Handy–Bessis bounds for the well x⁴ − 0.5x³ − 0.1x² + 0.1x

A particle on the whole line has H = p² + V, with V = x⁴ − 0.5x³ − 0.1x² + 0.1x and ħ = 2m = 1. Bound the lowest level, E₀.

Bounds, including derived ones, are rounded outwards (lower ones down, upper ones up). Widths come from the printed numbers.

The lowest state has no node, so μₜ = ∫xᵗψ dx are the moments of a positive measure. For a test function h, (H − E)h = R with
  R = −h″ + (x⁴ − 0.5x³ − 0.1x² + 0.1x − E)h.
At E = E₀, ∫Rψ dx = 0. Taking h = xᵗ gives
  μₜ₊₄ − 0.5μₜ₊₃ − 0.1μₜ₊₂ + 0.1μₜ₊₁ − Eμₜ − t(t − 1)μₜ₋₂ = 0
With μ₀ = 1, in terms of E, μ₁, μ₂ and μ₃,
  μ₄ = E − 0.1μ₁ + 0.1μ₂ + 0.5μ₃
  μ₅ = 0.5E − 0.05μ₁ + Eμ₁ − 0.05μ₂ + 0.35μ₃
  μ₆ = 2 + 0.35E − 0.035μ₁ + 0.5Eμ₁ − 0.015μ₂ + Eμ₂ + 0.125μ₃
  μ₇ = (400 + 50E + 2395μ₁ + 140Eμ₁ − 9μ₂ + 200Eμ₂ + 19μ₃ + 400Eμ₃)/400

Their Hankel matrix must be positive. For instance,
  μ₂μ₄ − μ₃² = Eμ₂ − 0.1μ₁μ₂ + 0.1μ₂² + 0.5μ₂μ₃ − μ₃² ≥ 0
Where that fails, some h has R > 0, which the integral above forbids at E₀. At E = 0.8,
  h = x⁴ − 0.3x³ − 7x² + 1.2x + 15.3
  h″ = 12x² − 1.8x − 14
  R = x⁸ − 0.8x⁷ − 6.95x⁶ + 4.83x⁵ + 14.57x⁴ − 8.23x³ − 7.81x² + 2.37x + 1.76
R is positive, with minimum 0.17 at x ≈ 0.786. As h > 0 too, the local energy E + R/h exceeds E, and E₀ > 0.8 (Barta).
At E = 1.2,
  h = x⁶ − x⁵ − 15x⁴ + 9x³ + 80x² − 20x − 140
  h″ = 30x⁴ − 20x³ − 180x² + 54x + 160
  R = x¹⁰ − 1.5x⁹ − 14.6x⁸ + 16.7x⁷ + 75.7x⁶ − 61.2x⁵ − 149.1x⁴ + 89.2x³ + 96x² − 44x + 8
R is positive, with minimum 3.5 at x ≈ 0.200. Here h changes sign at x ≈ −1.85 and 1.91. Kept only where h < 0, so that hR < 0, the test function is a trial state of energy below E, so E₀ < 1.2.
The table has the best bounds found as more moments are used, each with an exactly checked h. Diagonalization guides the search for E. The interval's width is relative to the first excitation energy, E₁ − E₀ ≈ 2.63.

moments up to | matrix size | E₀ | width | seconds
x⁴ | 3 | ≥ −0.1 | — | 0.02
x⁶ | 4 | ≥ −0.1 | — | 0.02
x⁸ | 5 | ≥ 0.83 | — | 0.03
x¹⁰ | 6 | [0.83, 1.15] | 0.12 | 0.03
x¹² | 7 | [0.84, 1.10] | 0.099 | 0.04
x¹⁴ | 8 | [0.966, 1.10] | 0.051 | 0.05
x¹⁶ | 9 | [0.966, 1.004] | 0.014 | 0.06
x²⁰ | 11 | [0.9969, 1.0009] | 0.0015 | 0.09
x²⁴ | 13 | [0.99844, 0.9993] | 3.3×10⁻⁴ | 0.1
x²⁸ | 15 | [0.998565, 0.998610] | 1.7×10⁻⁵ | 0.2
x³² | 17 | [0.998578, 0.9985917] | 5.2×10⁻⁶ | 0.2
x⁴⁰ | 21 | [0.99858876, 0.99858895] | 7.2×10⁻⁸ | 0.4

Any positive factor may multiply both the measure and the test function, which changes the recursion. With moments up to x¹⁰, and factors scaled to the diagonalized state's size:

factor | E₀ | width
exp(−0.3x²) | [0.93, 1.24] | 0.12
exp(−0.7x²) | [0.957, 1.024] | 0.025
exp(−2x²) | [−13.7, 1.40] | 5.7

With the factor exp(−0.7x²),
  R = −h″ + 2.8xh′ + (x⁴ − 0.5x³ − 2.06x² + 0.1x + 1.4 − E)h
  μₜ₊₄ − 0.5μₜ₊₃ − 2.06μₜ₊₂ + 0.1μₜ₊₁ + [1.4(2t + 1) − E]μₜ − t(t − 1)μₜ₋₂ = 0
At E = 0.94,
  h = x⁶ − 2x⁵ − 13x⁴ + 14x³ + 40x² + 18x + 177
  h′ = 6x⁵ − 10x⁴ − 52x³ + 42x² + 80x + 18
  h″ = 30x⁴ − 40x³ − 156x² + 84x + 80
  R = x¹⁰ − 2.5x⁹ − 14.06x⁸ + 24.72x⁷ + 76.84x⁶ − 61.06x⁵ − 94.58x⁴ + 42.46x³ + 35.58x² − 7.62x + 1.42
R is positive, with minimum 1.0 at x ≈ 0.0957. Also h > 0, so E₀ > 0.94.
At E = 1.1,
  h = x⁴ − 0.6x³ − 1.8x² − x − 10
  h′ = 4x³ − 1.8x² − 3.6x − 1
  h″ = 12x² − 3.6x − 3.6
  R = x⁸ − 1.1x⁷ − 3.56x⁶ + 1.236x⁵ + 5.648x⁴ + 1.66x³ − 2.12x² − 0.5x + 0.6
R is positive, with minimum 0.16 at x ≈ −0.859. Here h changes sign at x ≈ −1.80 and 2.34, so E₀ < 1.1.

moments up to | E₀ with this factor | width | seconds
x⁴ | ≥ −0.3 | — | 0.02
x⁶ | [0.74, 1.8] | 0.40 | 0.02
x⁸ | [0.77, 1.07] | 0.11 | 0.03
x¹⁰ | [0.957, 1.024] | 0.025 | 0.04
x¹² | [0.991, 1.024] | 0.013 | 0.04
x¹⁴ | [0.9942, 1.0002] | 0.0023 | 0.05
x¹⁶ | [0.9975, 0.9992] | 6.5×10⁻⁴ | 0.06
x²⁰ | [0.99853, 0.998624] | 3.6×10⁻⁵ | 0.09
x²⁴ | [0.9985859, 0.998598] | 4.6×10⁻⁶ | 0.1
x²⁸ | [0.99858837, 0.99858903] | 2.5×10⁻⁷ | 0.2

Together, these bounds put E₀ in [0.99858876, 0.99858895].

Perturbation theory about the oscillator 1.96x², whose lowest state is exp(−0.7x²), multiplies that state by 1 + h₁ + h₂ + …, with
  h₁ = (540x + 1038x² + 350x³ − 525x⁴)/5880
  h₂ = (−3819600x + 16342515x² + 833280x³ + 10510983x⁴ − 3292800x⁵ − 3096800x⁶ − 2572500x⁷ + 1929375x⁸)/484041600
Its partial sums, of the terms as rounded, compare with the best bounds on E₀ as follows.

order | energy term | sum | (sum − nearer bound)/(E₁ − E₀)
0 and 1 | 513/490 ≈ 1.0469 | 1.0469 | 0.018
2 | ≈ −0.0675 | 0.9794 | −0.0073
3 | ≈ 0.0610 | 1.0404 | 0.016
4 | ≈ −0.1393 | 0.9011 | −0.037
5 | ≈ 0.3822 | 1.2833 | 0.11
6 | ≈ −1.2760 | 0.0073 | −0.38

Let E* be the lowest level for V = x⁴ − 0.25x³ − 0.1x² + 0.1x. With test functions exp(−0.7x²) h,
  R = −h″ + 2.8xh′ + (x⁴ − 0.25x³ − 2.06x² + 0.1x + 1.4 − E)h
  μₜ₊₄ − 0.25μₜ₊₃ − 2.06μₜ₊₂ + 0.1μₜ₊₁ + [1.4(2t + 1) − E]μₜ − t(t − 1)μₜ₋₂ = 0
  μ₄ = −1.4 + E − 0.1μ₁ + 2.06μ₂ + 0.25μ₃
  μ₅ = (−140 + 100E − 1690μ₁ + 400Eμ₁ + 166μ₂ + 849μ₃)/400
  μ₆ = (−38860 + 84900E − 50490μ₁ + 10000Eμ₁ − 106106μ₂ + 40000Eμ₂ + 37825μ₃)/40000
At E = 0.97,
  h = x⁶ − x⁵ − 13x⁴ + 6x³ + 33x² + 4x + 156
  h′ = 6x⁵ − 5x⁴ − 52x³ + 18x² + 66x + 4
  h″ = 30x⁴ − 20x³ − 156x² + 36x + 66
  R = x¹⁰ − 1.25x⁹ − 14.81x⁸ + 11.41x⁷ + 75.41x⁶ − 32.34x⁵ − 93.57x⁴ + 29.04x³ + 34.03x² − 7.48x + 1.08
R is positive, with minimum 0.69 at x ≈ 0.103. Also h > 0, so E* > 0.97.
At E = 1.06,
  h = x⁴ − 0.3x³ − 1.9x² − 0.3x − 10.6
  h′ = 4x³ − 0.9x² − 3.8x − 0.3
  h″ = 12x² − 1.8x − 3.8
  R = x⁸ − 0.55x⁷ − 3.885x⁶ + 0.893x⁵ + 4.899x⁴ + 0.456x³ − 1.48x² − 0.202x + 0.196
R is positive, with minimum 0.026 at x ≈ 0.407. Here h changes sign at x ≈ −1.97 and 2.21, so E* < 1.06.
Moments up to x²⁸ put E* in [1.01993945, 1.01994003], and E* − E₀ in [0.02135050, 0.02135127].